Extended Bose–Hubbard model on the square bilayer at fixed chemical potential: moment bootstrap

Each site of the infinite square bilayer (one layer directly above the other) holds any number of bosons, n = b†b. A site has 4 in-plane bonds and 1 interlayer bond.
H = −Σ_in-plane (b_i†b_j + h.c.) − ½ Σ_interlayer (b_i†b_j + h.c.) + (2/3) Σ_in-plane n_i n_j + (1/3) Σ_interlayer n_i n_j + 5 Σ n_i(n_i − 1) − 3 Σ n_i.
Bound e, the lowest energy per site over all particle numbers.

Bounds and proved ranges are rounded outwards (lower ends down, upper ends up). Gaps come from the rounded bounds.

For a first lower bound, dropping (b_i − b_j)†(b_i − b_j) ≥ 0 and n_i n_j ≥ 0 from every bond leaves 5n(n − 1) − (15/2)n on each site. For n = 0, 1, 2, … this convex function starts 0, −15/2, −5, 15/2, so e ≥ −15/2.

Trial states give the upper bounds −3.229 from a mean-field product with ⟨n⟩ = 0.81 and |⟨b⟩| = 0.79; −3.296 from a product of clusters of 4 sites.

The bootstrap works with the moments of a large periodic lattice's ground state, which stays a ground state when averaged over the space group, complex conjugation and the global phase. Let 1 be a neighbour of site 0 across an in-plane bond and 2 be a neighbour across an interlayer bond, and average over the choices. Then
e = −3⟨n⟩ + 5⟨b†²b²⟩ − 4⟨b₀†b₁⟩ − ½⟨b₀†b₂⟩ + (4/3)⟨n₀n₁⟩ + (1/6)⟨n₀n₂⟩.
Minimizing this under constraints that the ground state obeys gives a lower bound. For any operators O, the matrix ⟨O†O′⟩ is positive (positivity), and ⟨[H, O]⟩ = 0 (stationarity). As no O can lower the energy, the matrix G(O, O′) = ½⟨O†[H, O′] + O′†[H, O]⟩ is positive too (stability). For example,
G(b, b) = 3⟨n⟩ − 10⟨b†²b²⟩ + 4⟨b₀†b₁⟩ + ½⟨b₀†b₂⟩ − (8/3)⟨n₀n₁⟩ − (1/3)⟨n₀n₂⟩
G(b†, b†) = −3 + 20⟨n⟩ + 10⟨b†²b²⟩ − 4⟨b₀†b₁⟩ − ½⟨b₀†b₂⟩ + (8/3)⟨n₀n₁⟩ + (1/3)⟨n₀n₂⟩
G(n, n) = 4⟨b₀†b₁⟩ + ½⟨b₀†b₂⟩
G(b², b²) = −4⟨b†²b²⟩ − 20⟨b†³b³⟩ + 8⟨b₀†²b₀b₁⟩ + ⟨b₀†²b₀b₂⟩ − (16/3)⟨b₀†²b₁†b₀²b₁⟩ − (2/3)⟨b₀†²b₂†b₀²b₂⟩
G(b†b², b†b²) = −7⟨b†²b²⟩ − 27⟨b†³b³⟩ − 10⟨b†⁴b⁴⟩ + 8⟨b₀†²b₀b₁⟩ + ⟨b₀†²b₀b₂⟩ − (8/3)⟨b₀†²b₁†b₀²b₁⟩ − (1/3)⟨b₀†²b₂†b₀²b₂⟩ + 4⟨b₀†³b₀²b₁⟩ + ½⟨b₀†³b₀²b₂⟩ − (8/3)⟨b₀†³b₁†b₀³b₁⟩ − (1/3)⟨b₀†³b₂†b₀³b₂⟩
G(b†², b†²) = 8 + 148⟨n⟩ + 124⟨b†²b²⟩ + 20⟨b†³b³⟩ − 16⟨b₀†b₁⟩ − 2⟨b₀†b₂⟩ + (64/3)⟨n₀n₁⟩ + (8/3)⟨n₀n₂⟩ − 8⟨b₀†²b₀b₁⟩ − ⟨b₀†²b₀b₂⟩ + (16/3)⟨b₀†²b₁†b₀²b₁⟩ + (2/3)⟨b₀†²b₂†b₀²b₂⟩
G(b, b†b²) = −7⟨b†²b²⟩ − 10⟨b†³b³⟩ + 4⟨b₀†²b₀b₁⟩ + ½⟨b₀†²b₀b₂⟩ − (8/3)⟨b₀†²b₁†b₀²b₁⟩ − (1/3)⟨b₀†²b₂†b₀²b₂⟩

The first rung is positivity for the operators 1, b₀², b₀³, and b, b† and n on site 0 and its 5 neighbours. Later rungs add stationarity and stability, which grow with the moments in use, and these groups of operators with their adjoints (not counting any that the first rung has):
hops (10 operators): b_i†b_j, n_j on bonds at site 0
far (24 operators): b within two steps
cubics (52 operators): b_i, n_i b_i, n_i b_j, b_i†b_j² on the hops' bonds
pairs (21 operators): b_i², b_i b_j there
quartics (31 operators): b_i†²b_i², b_i†²b_i b_j, n_i n_j there
integers: ⟨O†(n₀ − m)(n₀ − m − 1)O′⟩ is positive, for m = 0…3 and O of degree 2 or less
Each dual certificate is checked in interval arithmetic. Its residual is controlled by a priori bounds ⟨b†ᵏbᵏ⟩ ≤ 1.8, 1.4, 0.91, 0.81, … for k = 1, 2, …, which follow from G(bᵏ, bᵏ) ≥ 0.

Each row keeps the earlier constraints. Where there was a choice, the first column shows the gap that each candidate would leave, and the best was taken. Gaps to −3.296 are relative to the size of the best trial state's hopping energy, which is 2.87.
gap if added | added | moments | largest matrix | e ≥ | gap | seconds (other candidates excluded)
– | first rung | 13 | 7 | −6.001 | 94% | 0.03
– | stationarity and stability | 36 | 7 | −6.001 | 94% | 0.03
hops 25%, far 94%, cubics 23%, pairs 94%, quartics 94%, integers 94% | cubics | 105 | 32 | −3.951 | 23% | 0.09
hops 17%, far 20%, pairs 20%, quartics 19%, integers 23% | hops | 190 | 32 | −3.770 | 17% | 0.1
far 16%, pairs 16%, quartics 14%, integers 15% | quartics | 999 | 48 | −3.691 | 14% | 3
far 11%, pairs 13%, integers 13% | far | 1408 | 48 | −3.618 | 11% | 7
pairs 11%, integers 10% | integers | 1408 | 48 | −3.587 | 10% | 8
– | pairs | 1408 | 48 | −3.584 | 10% | 9
The last rung has 82 stationarity equations. Its gap is 20% without stability, 14% without hops, 14% without cubics, 13% without far, 12% without quartics, 11% without integers and still 10% without pairs or without stationarity.

Some optimal moments of the first and last rungs follow. They are uncertified, and quantities at an optimum use their unrounded values. Extremizing a moment on the last rung, with the energy held below the best trial state's, proves a range for it. A dash marks a first-rung moment that isn't in e, or a range that wasn't calculated.
moment | first rung | last rung | proved range
⟨n⟩ | 1.00 | 0.83 | 0.71 to 0.95
⟨b†²b²⟩ | 0.00 | 0.20 | 0.09 to 0.29
⟨b₀†b₁⟩ | 1.00 | 0.68 | 0.50 to 0.74
⟨b₀†b₂⟩ | 1.000 | 0.652 | –
⟨n₀n₁⟩ | 1.000 | 0.622 | –
⟨b†³b³⟩ | – | 0.021 | –
At the last optimum, G(b, b†b²)² ≤ G(b, b) G(b†b², b†b²) reads 0.569² ≤ 1.63 × 0.703. The density is strictly between 0 and 1, which excludes a Mott insulator of integer filling. In all, −3.584 ≤ e ≤ −3.296. Fitted to the last rung's moments, the operator A ≈ b₀ + 1.12n₀b₀ − 0.34 Σ_in-plane b_j − 0.13 Σ_interlayer b_j + 0.032n₀ Σ_in-plane b_j + 0.034n₀ Σ_interlayer b_j − 0.077 Σ_in-plane n_j b_j + 0.018 Σ_interlayer n_j b_j has ⟨A†A⟩ = 0.0052 before rounding, against 0.83 for its first term alone, so its square is a nearly tight constraint.

With stationarity, stability, cubics, hops and quartics added, at other chemical potentials:
coefficient of Σ n | e ≥ | trial state's e | ⟨n⟩
2 | −0.60 | −0.41 | 0.18 to 0.48
−1/2 | −1.86 | −1.54 | 0.44 to 0.76
−11/2 | −6.02 | −5.57 | 0.84 to 1.17
−8 | −8.83 | −8.34 | 1.04 to 1.37